Two-sided bounds on the four lowest ¹P° levels of Ar¹⁶⁺

Two electrons move in continuous space around a fixed nucleus of charge 18. In atomic units,
H = p₁²/2 + p₂²/2 − 18/r₁ − 18/r₂ + 1/r₁₂.
The ¹P° sector has L = 1, odd parity and symmetry in the positions of 1 and 2. Its continuum starts at E∞ = −162, the 1s energy of Ar¹⁷⁺. Enclose its lowest levels E₁ ≤ E₂ ≤ E₃ ≤ E₄, relative to the binding energies Bₖ = E∞ − Eₖ.

Bounds and the final ranges are rounded outwards (lower ends down, upper ends up). Gaps, shortfalls and percentages in the text come from the printed numbers, unless stated otherwise.

Dropping the repulsion. Removing the positive term 1/r₁₂ lowers every level and leaves the hydrogenic energies −162/n₁² − 162/n₂², of which those with both particles above 1s lie in the continuum. So E₁ ≥ −202.50 (1s2p), E₂ ≥ −180.00 (1s3p), E₃ ≥ −172.13 (1s4p), E₄ ≥ −168.48 (1s5p) and E₅ ≥ −166.50 (1s6p). These products are symmetrized. The radial functions begin 1s ∝ exp(−18r), 2p ∝ r exp(−9r), 3p ∝ r(1 − 3r) exp(−6r), 4p ∝ r(1 − 4.5r + 4.05r²) exp(−4.5r) and 5p ∝ r(1 − 5.4r + 7.776r² − 3.11r³) exp(−3.6r).

Bazley's projection. Part of the repulsion can be put back: summed over the lowest j of these states, Cauchy–Schwarz gives 1/r₁₂ ≥ Σ |m⟩(D⁻¹)ₘₙ⟨n| with Dₘₙ = ⟨m|r₁₂|n⟩. For 1s2p, 1s3p, 1s4p and 1s5p,
D ≈ [0.284, −0.0984, −0.0414, −0.0250; −0.0984, 0.699, −0.208, −0.0851; −0.0414, −0.208, 1.28, −0.354; −0.0250, −0.0851, −0.354, 2.03],
D⁻¹ ≈ [3.78, 0.623, 0.256, 0.117; 0.623, 1.63, 0.322, 0.132; 0.256, 0.322, 0.889, 0.172; 0.117, 0.132, 0.172, 0.530],
whose diagonal keeps 81%, 80%, 78% and 73% of their mean repulsions 4.68, 2.04, 1.14 and 0.728. Adding such a matrix, unrounded, to the j energies and diagonalizing gives the bounds below, for some of the j tried. States left out keep their energies, and are named in brackets where they set a bound.
j | up to | E₁ ≥ | E₂ ≥ | E₃ ≥ | E₄ ≥ | E₅ ≥
1 | 1s2p | −198.98 | −180.00 (1s3p) | −172.13 (1s4p) | −168.48 (1s5p) | −166.50 (1s6p)
2 | 1s3p | −198.81 | −178.49 | −172.13 (1s4p) | −168.48 (1s5p) | −166.50 (1s6p)
4 | 1s5p | −198.74 | −178.37 | −171.23 | −167.94 | −166.50 (1s6p)
5 | 1s6p | −198.73 | −178.36 | −171.22 | −167.91 | −166.13
6 | 1s7p | −198.72 | −178.35 | −171.21 | −167.90 | −166.11
17 | 1s18p | −198.70 | −178.33 | −171.19 | −167.88 | −166.08

Temple and Lehmann. Take the bound on E₅ as ρ = −166.08. No level lies between E₄ and ρ, so (H − E₄)(H + 166.08) ≥ 0. Any ψ with ⟨H⟩ < −166.08 and variance σ² then gives E₄ ≥ ⟨H⟩ − σ²/(−166.08 − ⟨H⟩). Temple's bound uses the fourth Rayleigh–Ritz function, and Lehmann's the function that maximizes the right-hand side, among
ψ = [w₂P(Ω) + w₁P(Ω − 2)] exp(−18r₁ − 3.4r₂) + w₂P(Ω − 2) exp(−21r₁ − 21r₂) + (1 ↔ 2),
where wⱼ = xⱼ + iyⱼ, and each P(n) is any polynomial of degree n in r₁, r₂, r₁₂ (absent for n < 0). For φ = w₂ exp(−18r₁ − 3.4r₂), with θᵢ the angle at particle i,
Hφ/φ ≈ −167.78 − 11.2/r₂ + 1/r₁₂,
[H, r₁₂]φ/φ ≈ −3/r₁₂ + 18 cos θ₁ + 3.4 cos θ₂ + w₁/(w₂r₁₂),
so a factor 1 + 0.5r₁₂ cancels φ's pole at r₁₂ = 0. The table gives the Ritz upper bound, that function's variance, the two lower bounds, and the gap from Lehmann to Ritz.
Ω | terms | Ritz | σ² | Temple | Lehmann | gap/B₄ | seconds
1 | 4 | 31.2 | 94000 | – | – | – | 0.01
2 | 12 | −90.3 | 25200 | – | – | – | 0.02
3 | 28 | −167.773 | 0.122 | −167.846 | −167.831 | 0.010 | 0.04
4 | 55 | −167.7732 | 0.0177 | −167.784 | −167.7799 | 0.0012 | 0.1
5 | 96 | −167.77323 | 0.00189 | −167.7744 | −167.77382 | 1.0e-4 | 0.3
6 | 154 | −167.773235 | 1.75e-4 | −167.77334 | −167.773282 | 8.1e-6 | 0.8
7 | 232 | −167.7732358 | 2.88e-5 | −167.773253 | −167.7732435 | 1.3e-6 | 3
Up to Ω = 2 the Ritz value exceeds −166.08, so no lower bound is given. Interval arithmetic certifies −167.7732435 ≤ E₄ ≤ −167.7732358, and the upper bound gives the scale B₄ ≈ 5.773.

A certificate of 11 terms:
ψ = (1 − 5.1r₂ + 6.93r₂² − 2.61r₂³ − 0.0163r₂r₁₂² + 0.0109r₁₂³) w₂ exp(−18r₁ − 3.4r₂) + (−0.0122r₂ + 0.0126r₁₂) w₁ exp(−18r₁ − 3.4r₂) + (−0.0116 − 0.744r₂ + 0.865r₁₂) w₂ exp(−21r₁ − 21r₂) + (1 ↔ 2)
has ⟨H⟩ ≈ −167.7732 and σ² ≈ 0.1082. Subtracting 0.1082/1.6932 gives E₄ ≥ −167.838, which is 0.011 B₄ short of the upper bound. Refitting without each term in turn, with unrounded coefficients, multiplies the shortfall by 41, 44, 48, 52, 1.0, 1.0, 1.1, 1.1, 1.0, 1.3, 3.1.

Uncertified moments of three trial functions for E₄, where a cusp is the mean logarithmic slope of ψ at contact:
function | Ritz, Ω = 3 | Lehmann, Ω = 3 | Ritz, Ω = 7
⟨r₁⟩ = ⟨r₂⟩ | 1.115 | 1.116 | 1.116
⟨r₁₂⟩ | 2.148 | 2.151 | 2.151
⟨1/r₁₂⟩ | 0.6883 | 0.6854 | 0.6859
cusp in r₁ (Kato's value: −18) | −18.00 | −18.00 | −18.00

Level 3. The lower bound on E₄, rounded down, now serves as ρ = −167.78, with
ψ = [w₂P(Ω) + w₁P(Ω − 2)] exp(−18r₁ − 4.2r₂) + w₂P(Ω − 2) exp(−21r₁ − 21r₂) + (1 ↔ 2). Its first term has Hφ/φ ≈ −170.82 − 9.6/r₂ + 1/r₁₂.
Ω | terms | Ritz | σ² | Temple | Lehmann | gap/B₃ | seconds
1 | 4 | −14.6 | 10100 | – | – | – | 0.01
2 | 12 | −171.01 | 0.662 | −171.22 | −171.21 | 0.022 | 0.02
3 | 28 | −171.0173 | 0.197 | −171.079 | −171.065 | 0.0053 | 0.04
4 | 55 | −171.0175 | 0.0257 | −171.0255 | −171.0228 | 5.9e-4 | 0.1
5 | 96 | −171.017524 | 0.00252 | −171.01831 | −171.01795 | 4.7e-5 | 0.4
6 | 154 | −171.0175258 | 2.16e-4 | −171.017593 | −171.017559 | 3.7e-6 | 1
7 | 232 | −171.0175259 | 4.27e-5 | −171.017540 | −171.0175318 | 6.5e-7 | 3
Up to Ω = 1 the Ritz value exceeds −167.78, so no lower bound is given. So −171.0175318 ≤ E₃ ≤ −171.0175259, and the upper bound gives the scale B₃ ≈ 9.018.

A certificate of 10 terms:
ψ = (1 − 4.23r₂ + 3.58r₂² − 0.0166r₁r₂ + 0.0195r₁r₁₂ − 0.00277r₁r₁₂²) w₂ exp(−18r₁ − 4.2r₂) + (−0.0174r₂ + 0.0186r₁₂) w₁ exp(−18r₁ − 4.2r₂) + (−0.664r₂ + 0.86r₁₂) w₂ exp(−21r₁ − 21r₂) + (1 ↔ 2)
has ⟨H⟩ ≈ −171.0158 and σ² ≈ 0.189. Subtracting 0.189/3.2358 gives E₃ ≥ −171.075, which is 0.0064 B₃ short of the upper bound. Refitted without each term in turn, the shortfall grows by factors of 95, 110, 120, 1.0, 1.0, 1.0, 1.1, 1.1, 1.3, 3.0.

Where the slack in E₃ is. By quadrature, each range of the larger distance holds these shares of the Ritz function's probability and variance:
max(r₁, r₂) | probability at Ω = 5 | σ² at Ω = 2 | σ² at Ω = 5
below 0.03 | < 0.1% | 0.9% | 2.9%
0.03 to 0.2 | 2.7% | 89.4% | 67.3%
0.2 to 1 | 15.0% | 8.2% | 24.6%
1 to 3 | 82.2% | 1.5% | 5.0%
above 3 | 0.1% | < 0.1% | 0.2%

Level 2. The lower bound on E₃, rounded down, now serves as ρ = −171.02, with
ψ = [w₂P(Ω) + w₁P(Ω − 2)] exp(−18r₁ − 7.4r₂) + w₂P(Ω − 2) exp(−21r₁ − 21r₂) + (1 ↔ 2). Its first term has Hφ/φ ≈ −189.38 − 3.2/r₂ + 1/r₁₂.
Ω | terms | Ritz | σ² | Temple | Lehmann | gap/B₂ | seconds
1 | 4 | −174.9 | 136 | −210 | −199 | 1.5 | 0.02
2 | 12 | −177.84 | 19.6 | −180.8 | −178.34 | 0.031 | 0.04
3 | 28 | −178.012 | 1.79 | −178.27 | −178.041 | 0.0018 | 0.1
4 | 55 | −178.0201 | 0.0746 | −178.031 | −178.0219 | 1.1e-4 | 0.3
5 | 96 | −178.020314 | 0.00334 | −178.02080 | −178.02046 | 9.1e-6 | 0.7
6 | 154 | −178.0203185 | 2.24e-4 | −178.020351 | −178.020334 | 9.7e-7 | 2
7 | 232 | −178.0203186 | 5.06e-5 | −178.0203259 | −178.0203219 | 2.1e-7 | 3
At Ω = 2, by the unrounded values, Lehmann gives up about 0.12 in ⟨H⟩ to cut σ² from 19.6 to 4.07. So −178.0203219 ≤ E₂ ≤ −178.0203186, and the upper bound gives the scale B₂ ≈ 16.02.

A certificate of 9 terms:
ψ = (1 − 1.8r₂ + 0.2r₁₂ + 0.017r₁r₁₂ − 0.41r₁₂² − 8.7r₂³ + 0.36r₂r₁₂²) w₂ exp(−18r₁ − 7.4r₂) + (−0.053 + 0.4r₁₂) w₂ exp(−21r₁ − 21r₂) + (1 ↔ 2)
has ⟨H⟩ ≈ −177.9951 and σ² ≈ 0.623. Subtracting 0.623/6.9751 gives E₂ ≥ −178.085, which is 0.0040 B₂ short of the upper bound. Refitted without each term in turn, the shortfall grows by factors of 73, 16, 1.9, 1.0, 1.6, 200, 1.3, 1.3, 1.4.

What mattered for E₂. With the space at Ω = 5 restricted in one way at a time, the unrounded bounds lie this far from the unrounded Ritz value at Ω = 7, in units of B₂:
restriction | terms | Ritz above | Lehmann below
full space | 96 | 2.9e-7 | 8.3e-6
without exp(−21r₁ − 21r₂) | 76 | 3.6e-6 | 1.7e-4
no r₁₂ in P | 41 | 1.4e-4 | 0.010
even powers of r₁₂ in P | 60 | 3.4e-5 | 0.0072
P linear in r₁₂ | 68 | 4.6e-6 | 0.0010
P quadratic in r₁₂ | 84 | 5.1e-7 | 8.3e-5
only the factor w₂ | 76 | 3.0e-7 | 8.9e-6
exact cusps for each factor and exponential | 69 | 8.3e-7 | 2.4e-5

Level 1. The lower bound on E₂, rounded down, now serves as ρ = −178.1, with
ψ = [w₂P(Ω) + w₁P(Ω − 2)] exp(−18r₁ − 11r₂) + w₂P(Ω − 2) exp(−21r₁ − 21r₂) + (1 ↔ 2). Its first term has Hφ/φ ≈ −222.5 + 4/r₂ + 1/r₁₂.
Ω | terms | Ritz | σ² | Temple | Lehmann | gap/B₁ | seconds
0 | 1 | −194 | 261 | −211 | −211 | 0.47 | 0.01
1 | 4 | −197.78 | 27.3 | −199.2 | −198.34 | 0.016 | 0.01
2 | 12 | −197.973 | 1.59 | −198.054 | −197.995 | 6.1e-4 | 0.04
3 | 28 | −197.97783 | 0.119 | −197.9839 | −197.9807 | 8.0e-5 | 0.09
4 | 55 | −197.977916 | 0.0137 | −197.97861 | −197.97829 | 1.0e-5 | 0.3
5 | 96 | −197.977920 | 0.00190 | −197.978016 | −197.977971 | 1.4e-6 | 0.7
6 | 154 | −197.9779207 | 3.11e-4 | −197.977937 | −197.9779285 | 2.2e-7 | 1
So −197.9779285 ≤ E₁ ≤ −197.9779207, and the upper bound gives the scale B₁ ≈ 35.98.

A certificate of 8 terms:
ψ = (1 + 2.9r₂ − 1.5r₁r₂ + 2.1r₂r₁₂ + 1.6r₁r₁₂ − r₁₂² + 8.9r₂³) w₂ exp(−18r₁ − 11r₂) + (0.55r₁₂) w₂ exp(−21r₁ − 21r₂) + (1 ↔ 2)
has ⟨H⟩ ≈ −197.9666 and σ² ≈ 1.043. Subtracting 1.043/19.8666 gives E₁ ≥ −198.020, which is 0.0012 B₁ short of the upper bound. Refitted without each term in turn, the shortfall grows by factors of 140, 45, 2.0, 1.9, 2.4, 1.8, 3.6, 2.1.

Lehmann's bound on E₁ at Ω = 5, with other proved values of ρ, each rounded down, and its shortfall from the upper bound −197.9779207:
level that ρ bounds, and how | ρ | E₁ ≥ | shortfall/B₁
E₂, no repulsion | −180 | −197.977977 | 1.6e-6
E₂, Bazley, j = 17 | −178.4 | −197.977972 | 1.4e-6
E₂, as above | −178.1 | −197.977971 | 1.4e-6
Lehmann's method can also skip a level. Bazley gives E₃ ≥ −171.2, and if (H − E)(H + 171.2) is negative on a two-dimensional space, then two levels lie in between, so E₁ > E. At Ω = 5 that gives E₁ ≥ −197.977958, and cuts the shortfall from 1.4e-6 to 1.0e-6 B₁.

Larger spaces. Extra terms can go into a higher degree, or into tighter exponentials. With each ρ unchanged:
level | added to ψ | Ω | terms | Ritz | Lehmann | gap/Bₖ | seconds
E₁ | none | 9 | 460 | −197.97792079 | −197.97792101 | 6.1e-9 | 10
E₁ | w₂P(Ω − 3) exp(−63r₁ − 63r₂) | 9 | 544 | −197.977920795 | −197.977920807 | 3.3e-10 | 20
E₁ | w₂P(Ω − 3) exp(−63r₁ − 63r₂) + w₂P(Ω − 4) exp(−190r₁ − 190r₂) | 10 | 820 | −197.9779207958 | −197.9779207972 | 3.9e-11 | 50
E₂ | none | 9 | 460 | −178.02031865 | −178.02031906 | 2.6e-8 | 30
E₂ | w₂P(Ω − 3) exp(−63r₁ − 63r₂) | 9 | 544 | −178.020318657 | −178.020318678 | 1.3e-9 | 40
E₂ | w₂P(Ω − 3) exp(−63r₁ − 63r₂) + w₂P(Ω − 4) exp(−190r₁ − 190r₂) | 10 | 820 | −178.0203186574 | −178.0203186600 | 1.6e-10 | 90
E₃ | none | 9 | 460 | −171.01752591 | −171.01752662 | 7.9e-8 | 10
E₃ | w₂P(Ω − 3) exp(−63r₁ − 63r₂) | 9 | 544 | −171.017525911 | −171.017525953 | 4.7e-9 | 20
E₃ | w₂P(Ω − 3) exp(−63r₁ − 63r₂) + w₂P(Ω − 4) exp(−190r₁ − 190r₂) | 10 | 820 | −171.0175259120 | −171.0175259172 | 5.8e-10 | 60
E₄ | none | 9 | 460 | −167.77323587 | −167.77323672 | 1.5e-7 | 20
E₄ | w₂P(Ω − 3) exp(−63r₁ − 63r₂) | 9 | 544 | −167.773235876 | −167.773235934 | 1.0e-8 | 20
E₄ | w₂P(Ω − 3) exp(−63r₁ − 63r₂) + w₂P(Ω − 4) exp(−190r₁ − 190r₂) | 10 | 820 | −167.7732358763 | −167.7732358832 | 1.2e-9 | 60
Each level's first gap divided by its second is 18 for E₁, 20 for E₂, 17 for E₃ and 15 for E₄. The best bounds are −197.9779207972 ≤ E₁ ≤ −197.9779207958, −178.0203186600 ≤ E₂ ≤ −178.0203186574, −171.0175259172 ≤ E₃ ≤ −171.0175259120 and −167.7732358832 ≤ E₄ ≤ −167.7732358763.

Bazley's slack. At j = 17, with an eigenvector of about 0.999 1s2p − 0.033 1s3p − 0.011 1s4p − 0.0053 1s5p + …, the bound E₁ ≥ −198.70 falls short of the best upper bound by 0.020 B₁. By the unrounded bounds, adding the single state 2s2p recovers 0.10% of the shortfall, 2s3p 0.034%, 2p3s 0.0031%, 2p3d 0.93% and 3p3d 0.11%. Adding 3s3p recovers under 0.001%. These gains needn't add, and these states together recover 1.3%.

What follows. Far out, the outer electron feels −17/r, so B = 144.5/ν² defines an effective quantum number ν. One unit of energy is about 27.211 eV, and the approximate values come from the lower ends. The last 3 columns show how far each lower bound falls short of the best upper one, divided by that level's scale.
k | Bₖ | ≈ Bₖ in eV | ν | no repulsion | Bazley | Lehmann
1 | 35.9779207958 to 35.9779207972 | 979 | 2.0040 to 2.0041 | 0.13 | 0.020 | 3.9e-11
2 | 16.0203186574 to 16.0203186600 | 436 | 3.0032 to 3.0033 | 0.12 | 0.019 | 1.6e-10
3 | 9.0175259120 to 9.0175259172 | 245 | 4.0030 to 4.0031 | 0.12 | 0.019 | 5.8e-10
4 | 5.7732358763 to 5.7732358832 | 157 | 5.0029 to 5.0030 | 0.12 | 0.018 | 1.2e-9
A separate calculation by the same method puts the ¹S ground state between −312.9071860767 and −312.9071860766, so in this nonrelativistic model E₁ lies 114.9292652794 to 114.9292652809 above it, or about 3127 eV.